12 repelling beads joined by 11 springs into a tree

Classical beads a to l move in three dimensions. Each of the springs ab, bc, bl, cd, de, di, ef, fg, fh, ij, ik has the energy r²/2, and each of the 66 pairs of beads adds 1/r, r being their distance. Springs can cross. Enclose the lowest energy E₀.

Bounds are rounded outwards (lower ones down, upper ones up), the best c down, and energies in other dimensions up. Unless stated otherwise, gaps come from the printed bounds, and shares of the gap are rounded so that they add up.

For any w > 0, 1/r ≥ m(w) − wr²/2 with m = (3/2)w^(1/3), and equality at w = 1/r³. Giving each pair a weight w leaves Σ m(w) plus a quadratic form in the positions, with the matrix Ω = L − L(w), where L is the springs' graph Laplacian and L(w) that of the weights. So Ω ⪰ 0 proves E₀ ≥ Σ m(w).

Equal weights. The degrees are 1, 3, 2, 3, 2, 3, 1, 1, 3, 1, 1, 1, and det(λ − L) = λ(λ − 1)⁴(λ − 3)(λ − 4)(λ² − 5λ + 1)(λ³ − 6λ² + 8λ − 1). Its lowest nonzero root, 0.13919, must cover the eigenvalue 12w of L(w), so w = 0.01159 (rounded down) and E₀ ≥ 22.40.

Paths. There are 11, 14, 12, 13, 12, 4 pairs at graph distances D = 1, 2, 3, 4, 5, 6. Try w = c/D³. By Cauchy–Schwarz a pair's r² is at most D times the sum of r² along a shortest path, so it loads each spring there by c/D², shared equally among such paths. The loads, divided by c, are
cd de: 1 + 3/4 + 7/9 + 9/16 + 8/25 + 4/36 = 3.5214
di: 1 + 4/4 + 6/9 + 8/16 + 8/25 = 3.4867
bc ef: 1 + 3/4 + 4/9 + 7/16 + 8/25 + 4/36 = 3.0631
ij ik: 1 + 2/4 + 2/9 + 2/16 + 4/25 = 2.0072
ab bl fg fh: 1 + 2/4 + 1/9 + 2/16 + 3/25 + 2/36 = 1.9117
Loads up to 1 keep Ω ⪰ 0, so c ≈ 0.2840. The unrounded c gives m ≈ 0.9859, 0.4930, 0.3286, 0.2465, 0.1972, 0.1643 and E₀ ≥ 27.91. Testing Ω directly allows c = 0.3699, for 30.49.

Free weights. E is convex in the Gram matrix of the beads, so its minimum in 11 dimensions is easy to find, and its unrounded distances give the best w, here rounded down.
pairs | D | r | w | m | r in 3D
ab bl fg fh | 1 | 1.227 | 0.541 | 1.22224 | 1.23
bc ef | 1 | 1.538 | 0.274 | 0.97426 | 1.54
cd de | 1 | 1.629 | 0.231 | 0.92037 | 1.63
di | 1 | 1.631 | 0.23 | 0.91904 | 1.63
ij ik | 1 | 1.246 | 0.516 | 1.20312 | 1.25
ac cl eg eh | 2 | 2.540 | 0.061 | 0.59047 | 2.54
al gh | 2 | 1.790 | 0.174 | 0.83742 | 1.79
bd df | 2 | 3.167 | 0.0314 | 0.47323 | 3.17
ce | 2 | 2.869 | 0.0423 | 0.52264 | 2.87
ci ei | 2 | 2.799 | 0.0456 | 0.53589 | 2.80
dj dk | 2 | 2.656 | 0.0533 | 0.56450 | 2.66
jk | 2 | 1.783 | 0.176 | 0.84061 | 1.78
ad dg dh dl | 3 | 4.105 | 0.0144 | 0.36493 | 4.11
be cf | 3 | 4.294 | 0.0126 | 0.34905 | 4.29
bi fi | 3 | 4.184 | 0.0136 | 0.35804 | 4.18
cj ck ej ek | 3 | 3.685 | 0.0199 | 0.40648 | 3.69
ae cg ch el | 4 | 5.178 | 0.0072 | 0.28965 | 5.18
ai gi hi il | 4 | 5.057 | 0.00773 | 0.29659 | 5.06
bf | 4 | 5.603 | 0.00568 | 0.26763 | 5.60
bj bk fj fk | 4 | 4.947 | 0.00825 | 0.30309 | 4.95
af bg bh fl | 5 | 6.424 | 0.00377 | 0.23346 | 6.42
aj ak gj gk hj hk jl kl | 5 | 5.762 | 0.00522 | 0.26020 | 5.62–5.90
ag ah gl hl | 6 | 7.209 | 0.00266 | 0.20783 | 7.10–7.32
Ω has the diagonal 0.175, 1.557, 1.218, 2.081, 1.218, 1.557, 0.175, 0.175, 1.589, 0.178, 0.178, 0.175, and exact elimination finds only the positive pivots 0.175, 0.354, 0.291, 0.554, 0.601, 0.879, 0.001, 0.001, 0.04, 0.0009, 0.0003. So E₀ ≥ 32.722. Weights of 14 digits (0.02 s) give 32.7402, and with the best of 150 descents in 3D,
32.7402 ≤ E₀ ≤ 32.7417.

Relative to the upper bound, the gap is 32% with equal weights, 15% with paths, 6.9% with the best c and 0.0046% with free weights. The relaxed optimum spans 5 dimensions (numerically), with Σx² = 70.2, 32.2, 1.60, 1.60, 1.59 along its principal axes. The trial has Σx² = 70.2, 32.2, 4.79. Of the gap, from unrounded values, under 0.1% is the quadratic form Ω, and the tangents lose over 99.9%, led by the rows of aj (85.7%) and ag (14.1%). The best energies found in 1D (38.9211) and in 2D (32.8084) obey the same bound.